A moment bootstrap for the spinless t–V model on the edge-centred cubic lattice at n = 1/2

Spinless fermions move on an infinite three-dimensional lattice with sites A, B, C and D in each cell. Each cell's bonds, with the far end's cell offset in brackets, are A–B, A–C, A–D, B–A(1,0,0), C–A(0,1,0), D–A(0,0,1). Coordination numbers are 6 for A, and 2 for B, C and D.

  H = Σ_bonds [−t T_ij + V q_i q_j],

with T_ij = c†_i c_j + h.c. and q_i = n_i − ½. Here t = 1 and V = 6. There are n = 1/2 fermions per site, or 2 per cell, and e is the ground-state energy per site. Which families of operators raise the lower bound on e most?

Bounds on e are rounded outwards (lower ones down, upper ones up), and a tiny safety margin can shift even round values. Gaps and percentages come from the rounded bounds.

For any operators O_a, the matrix ⟨O_a† O_b⟩ is positive semidefinite. The expectation values (moments) of a ground state averaged over the symmetries of H, particle–hole included, obey this. So the least energy of all symmetric moments that do, and that have the given density, is a lower bound, which a sum of squares certifies. Sites are named by position, so B100 is site B of cell (1,0,0). The equations of motion
  [c(A111), H] = −[c(B011) + c(C101) + c(D110) + c(B111) + c(C111) + c(D111)] + 6 [q(B011) + q(C101) + q(D110) + q(B111) + q(C111) + q(D111)] c(A111),
  [c(B000), H] = −[c(A000) + c(A100)] + 6 [q(A000) + q(A100)] c(B000)
suggest which O to try.

Positive density matrices on single bonds, kept throughout, give e ≥ −3.75001. At that optimum the amplitudes g = ⟨c†_i c_j⟩ around site A have Σg² = 6 × 0.500² ≈ 1.500, above Pauli's limit ⟨n⟩(1 − ⟨n⟩) = 0.500 × 0.500 ≈ 0.250. Operators are taken from windows: those of radius 0 to 4, counted in bonds, around the site A000 hold 1, 7, 13, 43 and 61 sites. Taking as O every c_i and c†_i in the largest window gives −2.84802. With windows of radius 0, 1, 2, 3 and 4 this bound is −3.75001, −2.86238, −2.86238, −2.84889 and −2.84802.

Upper bounds come from trial states. Uncorrelated sites, filled at random, have energy 0. A Hartree–Fock state in a doubled cell (densities that differ by up to 0.97 on equivalent sites) gives e ≤ −1.63390. Separate rods holding 5/6 of the bonds, in matrix-product states of bond dimension 50, give e ≤ −1.61103. Large domains of trial states with densities 1/4 and 3/4 give e ≤ −2.33189. A gap is the distance from a lower bound to −2.33189, relative to the energy 2.33189 gained over the uncorrelated sites.

Each round now tries every remaining family and keeps the best. One-site operators fill the window of radius 4, and the others that of radius 3, which has 42 bonds. Here a pair i, j is a bond; a triple i, j, k is any three connected sites; l is two bonds from i. Adjoints are included. The 7-site ρ is the density matrix of the sites B011 C101 D110 A111 B111 C111 D111. A ground state also has ⟨[H, O]⟩ = 0, which is tried for number-conserving O of low degree whose equation needs no new moments. Each entry is the rise of the rounded lower bound, in percent of the distance 0.51613 from −2.84802 to the upper bound, and 0 stands for anything under 0.05.
family | new moments at first | round 1 | round 2
{n_i, c†_i c_j} | 92 | 84.0 | 0
c_i c_j | 28 | 0 | 0
q_i c_j | 84 | 99.3 | kept
q_i q_j | 28 | 0 | 0
c_i c_j c_k | 33 | 0 | 0
c†_i c_l | 272 | 0 | 0
c_i c_l | 133 | 0 | 0
7-site ρ | 40 | 97.0 | 0.3
⟨[H, O]⟩ = 0 | 0 | no equations | 0
Most of what 7-site ρ offered in round 1 is also supplied by q_i c_j. Most of what {n_i, c†_i c_j} offered in round 1 is also supplied by q_i c_j.

In the ladder each row adds to those above it. The last columns are some uncertified means at one optimum. Sums and limits use their unrounded values.
added | moments | largest matrix | seconds for this solve alone | lower bound | gap | T_ij | q_i q_j | Σg² | Pauli's limit
bonds only | 2 | 2 | <0.1 | −3.75001 | 61% | 1.000 | −0.250 | 1.500 | 0.250
c_i | 14 | 61 | <0.1 | −2.84802 | 22% | 0.399 | −0.250 | 0.238 | 0.250
q_i c_j | 98 | 145 | 0.4 | −2.33561 | 0.16% | 0.113 | −0.241 | 0.019 | 0.250
7-site ρ | 134 | 145 | 0.5 | −2.33393 | 0.087% | 0.111 | −0.241 | 0.018 | 0.250

From the bound −2.33393 after round 2, leaving out q_i c_j costs 0.01354; c_i costs 0.01354; 7-site ρ costs 0.00168.

Result: −2.33393 ≤ e ≤ −2.33189, a gap of 0.087%. The best single-domain mean-field energy found, −1.63390, is too high by 0.69799 to 0.70003.